Flux 0 or π in the t–J model on the distorted diamond chain

Spin-½ electrons move on an infinite one-dimensional lattice with sites A, B and C in each cell, and the operators c are projected so that no site is doubly occupied. Each cell's bonds, with the far end's cell offset in brackets, are of two types:
  α (strong sides): A–B, C–A(1), with t = 1, J = 0.4
  β (weak sides): A–C, B–A(1), with t = 0.3, J = 0.04
Coordination numbers are 4 for A, and 2 for B and C.

  H = Σ_bonds [−t T_ij + J(S_i·S_j − (1/4) n_i n_j)],

with T_ij = Σ_σ (c†_iσ c_jσ + h.c.), n_i = n_i↑ + n_i↓ and S_i the spin at i. In a second model t has the opposite sign on C–A(1), in every cell. Which has the lower ground-state energy per site e, at n = 1/6, 1/3, 1/2, 2/3 and 5/6 electrons per site?

Bounds are rounded outwards (lower ones down, upper ones up). Gaps come from the printed numbers.

Only the product of signs around a ring matters. The mean diagonal element of the k-th power of the matrix −t_ij sums closed walks of k steps. For k = 2 to 6 it is 109/75, 0, 13681/3750, 0 and 1883629/187500 in the first model, and 109/75, 0, 11881/3750, 0 and 1295029/187500 in the second, so rings of four sites tell them apart.

Lower bounds come from Anderson's argument. In a symmetry-averaged state equivalent terms have equal means, so one cell of H − μ Σ n_i has the same mean as any cluster operator h with the same total coefficient for each type of term. That mean is at least the lowest level of h over all particle numbers. The equivalent sites are B ~ C. In the second model the symmetries may change signs of c, so within a type a hopping on a reversed bond counts with a minus sign. The coefficients are optimized on the sites A0 B0 C0 A1 B1, and then on C0 A1 B1 C1 A2 B2 C2 A3 B3, in 2 s a point. Sites are named by position, so B1 is site B of cell 1. Upper bounds are from matrix-product states of bond dimension up to 56. The gap between the two is given relative to the energy that the upper bound gains over uncorrelated sites, filled at random.

For the first model at n = 1/2, with sites numbered from 1 as listed, the coefficients on five sites, at μ = −0.06, round to
  h = −0.11 T_12 − 1.16 T_34 − 0.73 T_45 − 0.24 T_13 − 0.36 T_24 − 0.04 S_1·S_2 + 0.22 S_3·S_4 + 0.62 S_4·S_5 + 0.25 S_1·S_3 − 0.17 S_2·S_4 + 0.05 n_1 n_2 − 0.67 n_3 n_4 + 0.42 n_4 n_5 − 0.15 n_1 n_3 + 0.13 n_2 n_4 − 0.03 n_1 + 0.09 n_4 − 0.27 n_2 + 0.46 n_3 − 0.07 n_5.
With 0, 1, 2, … electrons the lowest levels are about 0.00, −1.28, −1.663, −1.663, −1.633, −0.71. The proved minimum gives e ≥ [−1.6629 − 0.06 × 1.5]/3 = −0.5843.

For the second, the coefficients on five sites, at μ = −0.23, round to
  h = −0.28 T_12 + 0.87 T_34 − 0.85 T_45 − 0.2 T_13 − 0.4 T_24 + 0.57 S_1·S_2 + 0.55 S_3·S_4 − 0.32 S_4·S_5 + 0.25 S_1·S_3 − 0.17 S_2·S_4 − 0.17 n_1 n_2 + 0.2 n_3 n_4 − 0.23 n_4 n_5 − 0.23 n_1 n_3 + 0.21 n_2 n_4 + 0.4 n_1 − 0.17 n_4 + 0.2 n_2 + 0.26 n_3.
The levels are about 0.00, −1.310, −1.310, −1.309, −1.298, −0.40. The proved minimum gives e ≥ [−1.3103 − 0.23 × 1.5]/3 ≥ −0.5518. A separate certificate, not shown, has less rounded coefficients, and its own minimum over all particle numbers gives −0.5511.

The table's other lower bounds, including all those on 9 sites, come from separate certificates that are not shown. Unless stated otherwise, what follows uses the better lower bound in each row.
n | model | lower bound, 5 sites | lower bound, 9 sites | upper bound | uncorrelated sites | gap
1/6 | first | −0.3065 | −0.2931 | −0.2876 | −0.0020 | 1.9%
1/6 | second | −0.2463 | −0.2463 | −0.2460 | −0.0020 | 0.12%
1/3 | first | −0.5236 | −0.5048 | −0.4988 | −0.0081 | 1.2%
1/3 | second | −0.4923 | −0.4923 | −0.4921 | −0.0081 | 0.041%
1/2 | first | −0.5843 | −0.5609 | −0.5526 | −0.0183 | 1.6%
1/2 | second | −0.5511 | −0.5403 | −0.5360 | −0.0183 | 0.83%
2/3 | first | −0.5645 | −0.5572 | −0.5558 | −0.0326 | 0.27%
2/3 | second | −0.5753 | −0.5662 | −0.5646 | −0.0326 | 0.30%
5/6 | first | −0.4152 | −0.4017 | −0.3968 | −0.0509 | 1.4%
5/6 | second | −0.4214 | −0.4059 | −0.4006 | −0.0509 | 1.5%

The second energy minus the first lies, at
  n = 1/6: between −0.2463 + 0.2876 = 0.0413 and −0.2460 + 0.2931 = 0.0471, so the first model is lower.
  n = 1/3: between −0.4923 + 0.4988 = 0.0065 and −0.4921 + 0.5048 = 0.0127, so the first model is lower.
  n = 1/2: between −0.5403 + 0.5526 = 0.0123 and −0.5360 + 0.5609 = 0.0249, so the first model is lower.
  n = 2/3: between −0.5662 + 0.5558 = −0.0104 and −0.5646 + 0.5572 = −0.0074, so the second model is lower.
  n = 5/6: between −0.4059 + 0.3968 = −0.0091 and −0.4006 + 0.4017 = 0.0011, so these bounds do not decide. The trial energies differ by −0.0038.
The 5-site bounds already decide n = 1/6, 1/3, 1/2 and 2/3. By continuity the two energies cross between n = 1/2 and 2/3.